Ground-state bootstrap of a loop of three Josephson junctions

Superconducting islands 1 and 2 and the ground, 0, are joined by the junctions 1–0, 1–2 (two pairs at a time, flux phase π) and 2–0. A junction of the default area, 1, has capacitance C and Josephson energy 6, in units of e²/2C. A further capacitance C joins 1–2. H = 4nᵀc⁻¹n + V, where c is the capacitance matrix in units of C, nⱼ = −i ∂/∂φⱼ counts Cooper pairs, with no cut-off, and
  V = −6 cos φ₁ − 6 cos φ₂ + 6 cos(2φ₁ − 2φ₂).
Bound the ground energy E₀ on both sides.

Bounds are rounded outwards (lower ones down, upper ones up). Gaps and growth factors come from the printed numbers, and keep two significant digits.

Here c = [3, −2; −2, 3], so the charging energy is 2.4n₁² + 3.2n₁n₂ + 2.4n₂². The ground state is invariant under (φ₁, φ₂) → (−φ₁, −φ₂) and (φ₁, φ₂) → (φ₂, φ₁). For an angle θ, write i[H, θ] = 2κm with [θ, m] = i, and V′ = i[m, V]. The stationarity of m sin tθ is the recursion 2κt⟨m cos tθ m⟩ = ⟨V′ sin tθ⟩ − ½κt³⟨cos tθ⟩. For instance, at t = 1:
  θ = 2φ₁ − 2φ₂: κ = 6.4, m = 0.25n₁ − 0.25n₂, V′ = 1.5 sin φ₁ − 1.5 sin φ₂ − 6 sin(2φ₁ − 2φ₂)
    ⟨m cos θ m⟩ = (−60 + 15⟨cos(2φ₁ − φ₂)⟩ + 15⟨cos(φ₁ − 2φ₂)⟩ − 64⟨cos(2φ₁ − 2φ₂)⟩ − 15⟨cos(3φ₁ − 2φ₂)⟩ − 15⟨cos(2φ₁ − 3φ₂)⟩ + 60⟨cos(4φ₁ − 4φ₂)⟩)/256
  θ = φ₁: κ = 2.4, m = (3n₁ + 2n₂)/3, V′ = 6 sin φ₁ + 4 sin φ₂ − 4 sin(2φ₁ − 2φ₂)
    ⟨m cos θ m⟩ = (15 − 6⟨cos φ₁⟩ − 15⟨cos 2φ₁⟩ − 10⟨cos(φ₁ + φ₂)⟩ + 10⟨cos(φ₁ − φ₂)⟩ − 10⟨cos(φ₁ − 2φ₂)⟩ + 10⟨cos(3φ₁ − 2φ₂)⟩)/24

For a real periodic F, H is the local energy ε = (H exp F)/exp F plus a positive form in the operators ∂ⱼ − ∂ⱼF. Take
  F = 0.7 cos φ₁ + 0.7 cos φ₂ − 0.5 cos(2φ₁ − 2φ₂)
  ∂₁F = −0.7 sin φ₁ + sin(2φ₁ − 2φ₂)
  ∂₂F = −0.7 sin φ₂ − sin(2φ₁ − 2φ₂)
  ε = −1.976 − 4.32 cos φ₁ − 4.32 cos φ₂ + 0.588 cos 2φ₁ + 0.784 cos(φ₁ + φ₂) − 0.784 cos(φ₁ − φ₂) + 0.588 cos 2φ₂ + 0.56 cos(2φ₁ − φ₂) + 0.56 cos(φ₁ − 2φ₂) + 2.8 cos(2φ₁ − 2φ₂) − 0.56 cos(3φ₁ − 2φ₂) − 0.56 cos(2φ₁ − 3φ₂) + 0.8 cos(4φ₁ − 4φ₂)
A sum of squares proves ε ≥ −9.5, so E₀ ≥ −9.5. With more harmonics,
  F = 0.72 cos φ₁ + 0.72 cos φ₂ + 0.05 cos(φ₁ + φ₂) − 0.62 cos(2φ₁ − 2φ₂) − 0.03 cos(4φ₁ − 4φ₂)
  ε = −2.49576 − 4.416 cos φ₁ − 4.416 cos φ₂ + 0.62208 cos 2φ₁ + 1.22944 cos(φ₁ + φ₂) − 0.82944 cos(φ₁ − φ₂) + 0.62208 cos 2φ₂ + 0.144 cos(2φ₁ + φ₂) + 0.71424 cos(2φ₁ − φ₂) + 0.144 cos(φ₁ + 2φ₂) + 0.71424 cos(φ₁ − 2φ₂) + 0.01 cos(2φ₁ + 2φ₂) + 1.79392 cos(2φ₁ − 2φ₂) − 0.71424 cos(3φ₁ − 2φ₂) − 0.71424 cos(2φ₁ − 3φ₂) + 0.06912 cos(4φ₁ − 3φ₂) + 0.06912 cos(3φ₁ − 4φ₂) + 0.46208 cos(4φ₁ − 4φ₂) − 0.06912 cos(5φ₁ − 4φ₂) − 0.06912 cos(4φ₁ − 5φ₂) + 0.23808 cos(6φ₁ − 6φ₂) + 0.01152 cos(8φ₁ − 8φ₂)
Now ε ≥ −8.9, so E₀ ≥ −8.9.

At level L, an operator O combines products of up to L of V's exponentials, and of up to L − 1 with one nⱼ. Every state has ⟨O†O⟩ ≥ 0, and the ground state is stationary and has ⟨O†[H, O]⟩ ≥ 0 too. The least and greatest ⟨H⟩ that they allow bound E₀, by exactly checked semidefinite duals. The gap is from the lower bound to the best trial energy, relative to the zero-point energy, E₀ − min V ≈ 6.72.

L | operators | lower, from ⟨O†O⟩ alone | lower | upper | gap | seconds
1 | 9 | −11.35 | −11.15 | none | 0.45 | 0.1
2 | 39 | −8.177 | −8.126 | −6.17 | 0.0026 | 0.3
3 | 103 | −8.1183 | −8.10913 | −7.79 | 4.5×10⁻⁵ | 4
4 | 197 | −8.1109 | −8.1088325 | −7.90 | 6.4×10⁻⁷ | 31

Trial states give E₀ ≤ −6.40 (a product state) and E₀ ≤ −8.1088282 (all |nⱼ| ≤ 15). With constraints left out at level 2:

restriction | lower | distance from the best trial energy grows by
no exponential multiplies an nⱼ | −8.25 | ×8.2
only multiples of one term's angle | −8.26 | ×8.8
⟨O†[H, O]⟩ ≥ 0 only at level 1, stationarity kept | −8.172 | ×3.7
no new operator uses 2φ₁ − 2φ₂ | −8.36 | ×15
no new operator uses φ₁ or φ₂ | −10.73 | ×150

The constraints bound other means too. The last two columns are uncertified.

mean of | certified at level 2, with ⟨H⟩ ≤ the trial energy | an optimum of ⟨O†O⟩ ≥ 0 at level 1 | product state
cos φ₁ | [0.636, 0.651] | 0.83 | 0.71
cos(2φ₁ − 2φ₂) | [−0.555, −0.489] | −0.68 | 0.062
n₁² | [0.95, 1.12] | 1.01 | 0.37
n₁n₂ | [−0.78, −0.60] | −0.68 | 0 within 10⁻⁴

The harmonic approximation min V + ½Σω, with min V ≈ −14.832 and ω ≈ 6.05, 8.94, gives −7.337, which is provably too high.